Spin conditions in density-matrix bounds: SeO⁺ at 3.2 Å, (7e, 6o)

The bond is stretched from 1.58 to 3.2 Å. H is the Coulomb Hamiltonian of 7 electrons in the 6 natural orbitals of a ²B₁ CASSCF/cc-pVDZ solution, with 17 inner orbitals (10 a₁, 1 a₂, 3 b₁, 3 b₂) kept full. This finite model is defined by its integrals in double precision, and its lower bounds say nothing about the continuum.

Orbitals (C2v labels; main atomic weights):
1 (b₁): O 2pπ
2 (a₁): σ; Se 4p 51%, O 2p 49%
3 (b₂): π; O 2p 50%, Se 4p 49%
4 (b₁): Se 4pπ
5 (b₂): π*; O 2p 50%, Se 4p 50%
6 (a₁): σ*; O 2p 51%, Se 4p 48%

The determinant Φ with occupations |222100⟩ and unpaired spins up lies at −2473.7951 hartree. E is H's lowest doublet eigenvalue, in millihartree (mEh) from there, and −E will be called the correlation energy. How much does each way of imposing the spin tighten the lower bound, and can the bounds order the doublet and the quartet of this H?

Energy bounds are rounded outwards (lower ones down, upper ones up). The gaps and percentages that follow come from the printed numbers.

⟨H⟩ is linear in the one- and two-electron density matrices (the moments), so its minimum under conditions that every state obeys is a lower bound, here certified in interval arithmetic. The minimizing moments are called the optimum. With annihilators a, occupations n = a†a and their total N, ⟨B†B⟩ ≥ 0 for any linear combination B of monomials aa (D), a†a† (Q) or a†a (G). For aaa (T1) or a†aa (T2), the three-electron terms cancel in ⟨B†B + BB†⟩ ≥ 0. T2′ is ⟨B†B + CC†⟩ ≥ 0, where C is of type a†aa and B adds single annihilators to it.

Full CI (54 ²B₁ functions) gives a state Ψ with the leading weights |222100⟩ 0.163, |211111⟩ 0.159, |220120⟩ 0.149, |202102⟩ 0.105, |221110⟩ 0.103, |200122⟩ 0.098 and occupations 2.000, 1.145, 1.026, 1.000, 0.974, 0.855. With such a weight, Φ may lie well above the Hartree–Fock determinant, which would make relative gaps look smaller. Another doublet lies only about 0.32 mEh higher, so an optimum may resemble a mixture of states more than Ψ. Ψ proves E ≤ −474.81 and is numerically exact, so a lower bound's gap to that is its own slack. The lowest quartet (⁴A₁, led by |121111⟩ 0.332, |111112⟩ 0.247) is at most −474.96 and the lowest sextet (⁶A₁, led by |121111⟩ 0.602, |111112⟩ 0.398) is at most −475.7.

With only ⟨X(N − 7)⟩ = 0, for X = 1 or a†a, every spin is admitted. ⟨X(S_z − 1/2)⟩ = 0 admits every S ≥ 1/2. ⟨S²⟩ = 3/4 can also be put on spin-averaged moments. One can also fix ⟨S²⟩ together with any S_z of the doublet. In the top component, S_z = 1/2, which is Ψ's and has 4 ↑ and 3 ↓ electrons, ⟨S₋S₊⟩ = 3/4 − 1/2×3/2 = 0, so ⟨XS₊⟩ = 0 as well.

Lower bounds on E, with gaps over the correlation energy:
imposed | moments | DQG | DQG+T1 | DQG+T1+T2′ | seconds | ⟨S²⟩ at DQG
no spin | 120 | −489.55 (3.1%) | −488.22 (2.8%) | −486.25 (2.4%) | 0.09/0.2/0.5 | 4.45
S², averaged | 120 | −488.41 (2.9%) | −487.78 (2.7%) | −485.97 (2.4%) | 0.07/0.1/0.4 | 0.75
S_z = 1/2 alone | 276 | −489.28 (3.0%) | −487.87 (2.8%) | −486.10 (2.4%) | 0.2/0.3/1.3 | 4.62
S², S_z = 1/2, S₊ | 276 | −486.65 (2.5%) | −486.00 (2.4%) | −485.48 (2.2%) | 0.2/0.3/1.4 | 0.75

The top component closes 13% of the averaged DQG gap.

With S_z = 1/2 alone, the DQG optimum breaks ⟨XS₊⟩ = 0 for X = a†₅↓a₅↑.
term of XS₊ | Ψ | that optimum
a†₁↑a†₅↓a₅↑a₁↓ | 0.000 | 0.074
a†₂↑a†₅↓a₅↑a₂↓ | −0.052 | 0.068
a†₃↑a†₅↓a₅↑a₃↓ | 0.055 | 0.195
a†₄↑a†₅↓a₅↑a₄↓ | −0.056 | 0.194
n₅↓ − n₅↑n₅↓ | 0.107 | 0.290
a†₅↓a†₆↑a₆↓a₅↑ | −0.054 | 0.179
sum | 0.000 | 1.000

Even in the top component, the DQG optimum violates T1, for example on orbitals 1 [O 2pπ] and 4 [Se 4pπ]. For B = a₄↓a₄↑a₁↓ (braces are anticommutators), {B†, B} = n₁↓n₄↑n₄↓ + (1−n₁↓)(1−n₄↑)(1−n₄↓) = 1 − n₁↓ − n₄↑ − n₄↓ + n₁↓n₄↑ + n₁↓n₄↓ + n₄↑n₄↓ has the rounded mean 0.000 in Ψ, but −0.032 in that optimum. Alone, this inequality gains next to nothing.

There too, the DQG optimum violates T2, for example on orbitals 1 [O 2pπ], 4 [Se 4pπ] and 5 [π*]. For B = a†₅↑a₄↓a₁↓, {B†, B} = n₁↓n₄↓(1−n₅↑) + (1−n₁↓)(1−n₄↓)n₅↑ = n₅↑ + n₁↓n₄↓ − n₁↓n₅↑ − n₄↓n₅↑ has the mean 0.054 in Ψ, but −0.038 in that optimum. Alone, this inequality gains next to nothing.

With averaged moments, the DQG optimum violates T1, for example on orbitals 3 [π], 4 [Se 4pπ] and 5 [π*]. Take B₁ = a₅↑a₄↓a₃↑ and B₂ = a₅↓a₅↑a₄↑.
rounded mean of | averaged Ψ | DQG
{B₁†, B₁} = n₃↑n₄↓n₅↑ + (1−n₃↑)(1−n₄↓)(1−n₅↑) = 1 − n₃↑ − n₄↓ − n₅↑ + n₃↑n₄↓ + n₃↑n₅↑ + n₄↓n₅↑ | 0.166 | 0.302
{B₂†, B₂} = n₄↑n₅↑n₅↓ + (1−n₄↑)(1−n₅↑)(1−n₅↓) | 0.335 | 0.213
{B₁†, B₂} = −[n₅↑ + (1−n₅↑)]a†₃↑a†₄↓a₅↓a₄↑ = −a†₃↑a†₄↓a₅↓a₄↑ | −0.223 | −0.278
In the last column the cross term's size exceeds the Cauchy–Schwarz limit √(0.302×0.213) = 0.254. For B = B₁ + B₂, ⟨B†B + BB†⟩ = 0.302 + 0.213 − 2×0.278 = −0.041, against 0.055 in the averaged Ψ.

The quartet is bounded with averaged moments and ⟨S²⟩ = 15/4. With the top component's bounds and the two trial energies, that encloses its height above the doublet.
conditions | quartet ≥ | at least | at most
DQG | −489.54 | −489.54 − (−474.81) = −14.73 | −474.96 − (−486.65) = 11.69
DQG+T1 | −488.16 | −488.16 − (−474.81) = −13.35 | −474.96 − (−486.00) = 11.04
DQG+T1+T2′ | −486.25 | −486.25 − (−474.81) = −11.44 | −474.96 − (−485.48) = 10.52
No rung decides the order.